Order of two Bloch levels at Γ in a hexagonal lattice with plane group p3m1

A particle in the infinite continuum has H = −∇² + V, with

V = 0.2 C₁ + 0.1 C₂
C₁ = sin x − sin y − sin(x − y)
C₂ = cos(2x − y) + cos(x − 2y) + cos(x + y)

The coordinates are the phases bᵢ·r of the cell's reciprocal basis, so ∇² = ∂x² + ∂x∂y + ∂y², with energies in units of ħ²b₁²/2m. Reciprocal vectors G = (h, j) have integer entries, and |G|² = h² + hj + j².

At Bloch vector k = (0, 0), sector A is even under (x, y) → (−x + y, y) and (−y, −x). Sector B is odd under (−x + y, y) and (−y, −x). Bound their lowest levels, E_A and E_B, and Δ = E_B − E_A.

Bounds are rounded outwards (lower ones down, upper ones up). Percentages, and bounds on Δ for this V, come from the printed numbers.

Term by term V ≥ −(0.2×3 + 0.1×3) = −0.9, and subdividing the cell proves V ≥ v = −0.329.

Sector A has symmetrized waves of kinetic energy 0, 1, 1, …, of which seven are needed.

function | kinetic energy t | mean square
f₁ = 1 | 0 | 1
f₂ = cos x + cos y + cos(x − y) | 1 | 3/2
f₃ = sin x − sin y − sin(x − y) | 1 | 3/2
f₄ = cos(2x − y) + cos(x − 2y) + cos(x + y) | 3 | 3/2
f₅ = cos 2x + cos 2y + cos(2x − 2y) | 4 | 3/2
f₆ = sin 2x − sin 2y − sin(2x − 2y) | 4 | 3/2
f₇ = sin(3x − 2y) − sin(3x − y) + sin(2x − 3y) − sin(2x + y) − sin(x − 3y) + sin(x + 2y) | 7 | 3

C₁f₁ = f₃
C₂f₁ = f₄
Vf₁ = 0.2 f₃ + 0.1 f₄
C₁f₃ = (3/2) f₁ − f₂ + f₄ − (1/2) f₅
C₂f₃ = f₃ − f₆ − (1/2) f₇
Vf₃ = 0.3 f₁ − 0.2 f₂ + 0.1 f₃ + 0.2 f₄ − 0.1 f₅ − 0.1 f₆ − 0.05 f₇

So f₁ has energy θ = 0, and squared couplings (after normalization) w₃ = 0.2²×(3/2) = 0.06 and w₄ = 0.1²×(3/2) = 0.015. Orthogonal to f₁ and f₃, H ≥ t + v ≥ 1 − 0.329 = 0.671. So E = −0.057 is a lower bound if the Schur complement of H − E on f₁ and f₃ is nonnegative. Each other function lowers that by at most the product of its couplings over t + v − E, which leaves [[a, b], [b, c]], with
a = 0.057 − 0.015/2.728 ≥ 0.0515
c = 1.7355 − 0.06/0.728 − 0.06/2.728 − 0.03/3.728 − 0.0075/6.728 ≥ 1.62192
|b| = |0.3 − 0.03/2.728| ≤ 0.28901
As a > 0 and ac ≥ b², E_A ≥ −0.057. From above, f₁ + u f₃ has energy (0.6 u + 1.65 u²)/(1 + 1.5 u²), and u = −0.17 gives E_A ≤ −0.0520.

Sector B starts at t = 3, 7, 7, …, of which seven are needed.

function | t | mean square
g₁ = sin(2x − y) − sin(x − 2y) − sin(x + y) | 3 | 3/2
g₂ = cos(3x − 2y) − cos(3x − y) − cos(2x − 3y) + cos(2x + y) + cos(x − 3y) − cos(x + 2y) | 7 | 3
g₃ = sin(3x − 2y) + sin(3x − y) − sin(2x − 3y) − sin(2x + y) − sin(x − 3y) − sin(x + 2y) | 7 | 3
g₄ = sin(4x − 2y) − sin(2x − 4y) − sin(2x + 2y) | 12 | 3/2
g₅ = cos(4x − 3y) − cos(4x − y) − cos(3x − 4y) + cos(3x + y) + cos(x − 4y) − cos(x + 3y) | 13 | 3
g₆ = sin(4x − 3y) + sin(4x − y) − sin(3x − 4y) − sin(3x + y) − sin(x − 4y) − sin(x + 3y) | 13 | 3
g₇ = cos(5x − 3y) − cos(5x − 2y) − cos(3x − 5y) + cos(3x + 2y) + cos(2x − 5y) − cos(2x + 3y) | 19 | 3

C₁g₁ = (1/2) g₂
C₂g₁ = −g₁ + (1/2) g₄
Vg₁ = −0.1 g₁ + 0.1 g₂ + 0.05 g₄
C₁g₂ = g₁ − (1/2) g₃ + g₄ − (1/2) g₆
C₂g₂ = −(1/2) g₂ − (1/2) g₅ + (1/2) g₇
Vg₂ = 0.2 g₁ − 0.05 g₂ − 0.1 g₃ + 0.2 g₄ − 0.05 g₅ − 0.1 g₆ + 0.05 g₇

Here θ = 3 − 0.1 = 2.9, and w₂ = 0.1²×2 = 0.02 and w₄ = 0.05² = 0.0025. Keeping g₁ and g₂, with E = 2.8948 below 7 − 0.329:
a = 0.0052 − 0.0025/8.7762 ≥ 0.00491
c = 8.1104 − 0.02/3.7762 − 0.04/8.7762 − 0.025/9.7762 − 0.005/15.7762 ≥ 8.09767
|b| = |0.2 − 0.01/8.7762| ≤ 0.19887
As a > 0 and ac ≥ b², E_B ≥ 2.8948. From above, g₁ + u g₂ has energy (2.9 + 0.4 u + 13.9 u²)/(1 + 2 u²), and u = −0.025 gives E_B ≤ 2.8951.

So far 2.9468 ≤ Δ ≤ 2.9521, which already puts A lower. Now let P project on a sector's n functions of least kinetic energy, listed above or not. Ritz's upper bound ignores the rest. Schur's lower bound keeps the couplings to them, but lowers V to −0.329 among them. Aronszajn's lowers W = V + 0.329 ≥ 0 to WP(PWP)⁻¹PW, and also bounds the second level, which Temple's inequality needs.

sector | n | Ritz (upper) | Schur | Aronszajn | Temple | (upper − best lower)/splitting | time
A | 1 | 0.000 | −0.085 | −0.069 | −0.112 | 2.3% | 3 ms
A | 3 | −0.0536 | −0.0561 | −0.0560 | −0.0606 | 0.081% | 3 ms
A | 8 | −0.05575881 | −0.05575925 | −0.05575925 | −0.05576311 | 1.5×10⁻⁵% | 3 ms
B | 1 | 2.9000 | 2.8944 | 2.8945 | 2.8940 | 0.19% | 3 ms
B | 3 | 2.89507 | 2.89483 | 2.89483 | 2.89454 | 0.0081% | 3 ms
B | 8 | 2.89483977 | 2.89483976 | 2.89483976 | 2.89483973 | 3.4×10⁻⁷% | 3 ms

Hence 2.95059857 ≤ Δ ≤ 2.95059902, and A is lower. Among all the levels at this k (uncertified), E_A is band 1 and E_B is band 8.

First-order perturbation theory gives Δ = 2.9. Second order gives 0 − 0.06/1 − 0.015/3 ≈ −0.065000 for A, which is provably too low, by about 0.31% of |Δ|. For B it gives 2.9 − 0.02/4 − 0.0025/9 ≈ 2.894722, which is provably too low, by about 0.0040% of |Δ|.

By Hellmann–Feynman, ⟨C⟩ is a level's slope in that term's amplitude. Every term has mean 0 in f₁. The means in the converged states are uncertified, and the last column is proved.

term | mean in state A | in g₁ | in state B | Δ without the term
C₁ | −0.51 | 0 | −0.05 | [2.90, 2.91]
C₂ | −0.02 | −1 | −1.00 | [3.05, 3.06]